A sum of squares for a Heisenberg magnet on a graph of six sites and eleven bonds

Site i has spin sᵢ and spin vector Sᵢ (ħ = 1). Enclose the lowest eigenvalue E₀ of
  (a) H = S₁·S₂ + S₁·S₃ + S₁·S₄ + S₂·S₃ + S₂·S₄ + 2S₂·S₅ + S₃·S₅ + S₃·S₆ + S₄·S₅ + S₄·S₆ + S₅·S₆, with all spins 1/2
  (b) H = 3S₁·S₂ + 3S₁·S₃ + 3S₁·S₄ + 3S₂·S₃ + 3S₂·S₄ + S₂·S₅ + 4S₃·S₅ + 3S₃·S₆ + 4S₄·S₅ + 3S₄·S₆ + 3S₅·S₆, with all spins 1/2

Bounds are rounded outwards (lower ones down, upper ones up). Percentages come from the rounded numbers as printed.

(a) The aim is to write the energy as a constant plus squares A†A, whose means cannot be negative. Write [i j] for 4Sᵢ·Sⱼ. For spins ½, [i j]² = 3 − 2[i j] and [i j][j k] + [j k][i j] = 2[i k]. H is unchanged by the site permutations (3 4) and (1 6)(2 5). Average the ground state over the group that these generate, and write ≃ between operators that then have equal means. Let K = 4H ≃ 2[1 2] + 4[1 3] + 4[2 3] + 2[2 5], and take
  A₁ = 4 + [1 3] + [2 3] + [3 5] + [3 6]
    A₁² = 28 + 6[1 3] + 6[2 3] + 6[3 5] + 6[3 6] + 2[1 2] + 2[1 5] + 2[1 6] + 2[2 5] + 2[2 6] + 2[5 6] ≃ 28 + 12[1 3] + 12[2 3] + 4[1 2] + 4[1 5] + 2[1 6] + 2[2 5]
  A₂ = 11 + 2[1 2] + 3[2 5] − 2[2 6]
    A₂² = 172 + 36[1 2] + 48[2 5] − 52[2 6] + 12[1 5] − 8[1 6] − 12[5 6] ≃ 172 + 24[1 2] + 48[2 5] − 40[1 5] − 8[1 6]
Let W = 12A₁² + A₂², and compare it with the energy term by term:
operator | coefficient in W | in 36K
[1 2] | 12·4 + 24 = 72 | 72
[1 3] | 12·12 = 144 | 144
[2 3] | 12·12 = 144 | 144
[2 5] | 12·2 + 48 = 72 | 72
[1 5] | 12·4 − 40 = 8 | 0
[1 6] | 12·2 − 8 = 16 | 0
1 | 12·28 + 172 = 508 | 0
So 36K ≃ W − 508 − 8[1 5] − 16[1 6]. As ⟨W⟩ ≥ 0 and each bracket is −3 or 1, 4E₀ ≥ (−508 − 8 − 16)/36 = −133/9 ≥ −14.7778.

For an upper bound, take 3a + 2b − c, where a = (1,3)(2,5)(4,6), b = (1,4)(2,5)(3,6), c = (1,6)(2,3)(4,5) are products of singlets (↑↓ − ↓↑)/√2. Between two of them, Sᵢ·Sⱼ is −3/4 or 3/4 times the overlap if their bonds link i to j in an odd or even number of steps, and otherwise 0. So
  ⟨a|H|a⟩ = (3/4)(−1 − 2 − 1) = −3
  ⟨a|b⟩ = 1/2, ⟨a|H|b⟩ = (3/8)(−1 − 1 − 2 − 1 − 1) = −9/4
  ⟨a|c⟩ = 1/4, ⟨a|H|c⟩ = (3/16)(1 − 1 + 1 − 1 + 1 − 2 + 1 + 1 − 1 − 1 + 1) = 0
  ⟨b|H|b⟩ = (3/4)(−1 − 2 − 1) = −3
  ⟨b|c⟩ = −1/4, ⟨b|H|c⟩ = (−3/16)(−1 + 1 − 1 − 1 + 1 − 2 + 1 − 1 − 1 + 1 − 1) = 3/4
  ⟨c|H|c⟩ = (3/4)(−1 − 1) = −3/2
and ⟨H⟩ = [9·(−3) + 12·(−9/4) + 4·(−3) − 4·(3/4) − 3/2]/[9 + 12·(1/2) − 6·(1/4) + 4 − 4·(−1/4) + 1] = −47/13 ≤ −3.6153.

Hence −3.6945 ≤ E₀ ≤ −3.6153, a gap of 2.2% of the trial energy's depth below the spectrum's mean (at 0). Numerically (uncertified) E₀ ≈ −3.6180, so the lower bound has 97% of the slack.

(b) H is unchanged by the site permutation (3 4). Average the ground state over the group that this generates, and write ≃ between operators that then have equal means. Let K = 4H ≃ 3[1 2] + 6[1 3] + 6[2 3] + [2 5] + 8[3 5] + 6[3 6] + 3[5 6], and take
  A₁ = 7 − [1 6] − [2 6] + 2[3 5] + 2[4 5] + 3[5 6]
    A₁² = 106 − 16[1 6] − 16[2 6] + 20[3 5] + 20[4 5] + 24[5 6] + 2[1 2] − 4[1 6][3 5] − 4[1 6][4 5] − 6[1 5] − 4[2 6][3 5] − 4[2 6][4 5] − 6[2 5] + 8[3 4] + 12[3 6] + 12[4 6] ≃ 106 − 16[1 6] − 16[2 6] + 40[3 5] + 24[5 6] + 2[1 2] − 8[1 6][3 5] − 6[1 5] − 8[2 6][3 5] − 6[2 5] + 8[3 4] + 24[3 6]
  A₂ = 3 + [1 2] + [1 3] − [1 6] + [2 3] − [2 6]
    A₂² = 24 + 8[1 2] + 6[1 3] − 10[1 6] + 6[2 3] − 10[2 6] − 4[3 6] − 2[1 3][2 6] − 2[1 6][2 3]
  A₃ = 15 + 3[1 4] + [1 6] + 3[2 4] + [2 6] + 4[4 5] + 3[4 6]
    A₃² = 360 + 78[1 4] + 46[1 6] + 78[2 4] + 46[2 6] + 88[4 5] + 84[4 6] + 20[1 2] + 6[1 4][2 6] + 24[1 5] + 6[1 6][2 4] + 8[1 6][4 5] + 24[2 5] + 8[2 6][4 5] + 24[5 6] ≃ 360 + 78[1 3] + 46[1 6] + 78[2 3] + 46[2 6] + 88[3 5] + 84[3 6] + 20[1 2] + 6[1 3][2 6] + 24[1 5] + 6[1 6][2 3] + 8[1 6][3 5] + 24[2 5] + 8[2 6][3 5] + 24[5 6]
Let W = A₁² + 3A₂² + A₃²:
operator | in W | in 16K
[1 2] | 2 + 3·8 + 20 = 46 | 48
[1 3] | 3·6 + 78 = 96 | 96
[2 3] | 3·6 + 78 = 96 | 96
[2 5] | −6 + 24 = 18 | 16
[3 5] | 40 + 88 = 128 | 128
[3 6] | 24 + 3·(−4) + 84 = 96 | 96
[5 6] | 24 + 24 = 48 | 48
[1 6] | −16 + 3·(−10) + 46 = 0 | 0
[2 6] | −16 + 3·(−10) + 46 = 0 | 0
[1 6][3 5] | −8 + 8 = 0 | 0
[1 5] | −6 + 24 = 18 | 0
[2 6][3 5] | −8 + 8 = 0 | 0
[3 4] | 8 | 0
[1 3][2 6] | 3·(−2) + 6 = 0 | 0
[1 6][2 3] | 3·(−2) + 6 = 0 | 0
1 | 106 + 3·24 + 360 = 538 | 0
So 16K ≃ W − 538 + 2[1 2] − 2[2 5] − 18[1 5] − 8[3 4]. Thus 4E₀ ≥ (−538 − 6 − 2 − 18 − 8)/16 = −143/4 = −35.75.

For an upper bound, take the state with
  S₅ + S₆ (spin 1) and S₃ + S₄ (spin 1) coupled to spin 0, with scalar product −2
  the singlet S₁·S₂ = −3/4
In a group of sites at its largest spin p, Sᵢ acts as sᵢ/p times the group's spin, and an inner bond gives sᵢsⱼ. A bond between separate factors of the state gives ⟨Sᵢᶻ⟩⟨Sⱼᶻ⟩. This gives ⟨H⟩ = 3·(−3/4) + 4·(−1/2) + 3·(−1/2) + 4·(−1/2) + 3·(−1/2) + 3·(1/4) = −17/2 = −8.5.

Hence −8.9375 ≤ E₀ ≤ −8.5, a gap of 5.1% of the trial energy's depth below the spectrum's mean (at 0). Numerically E₀ ≈ −8.5808, so the lower bound has 82% of the slack.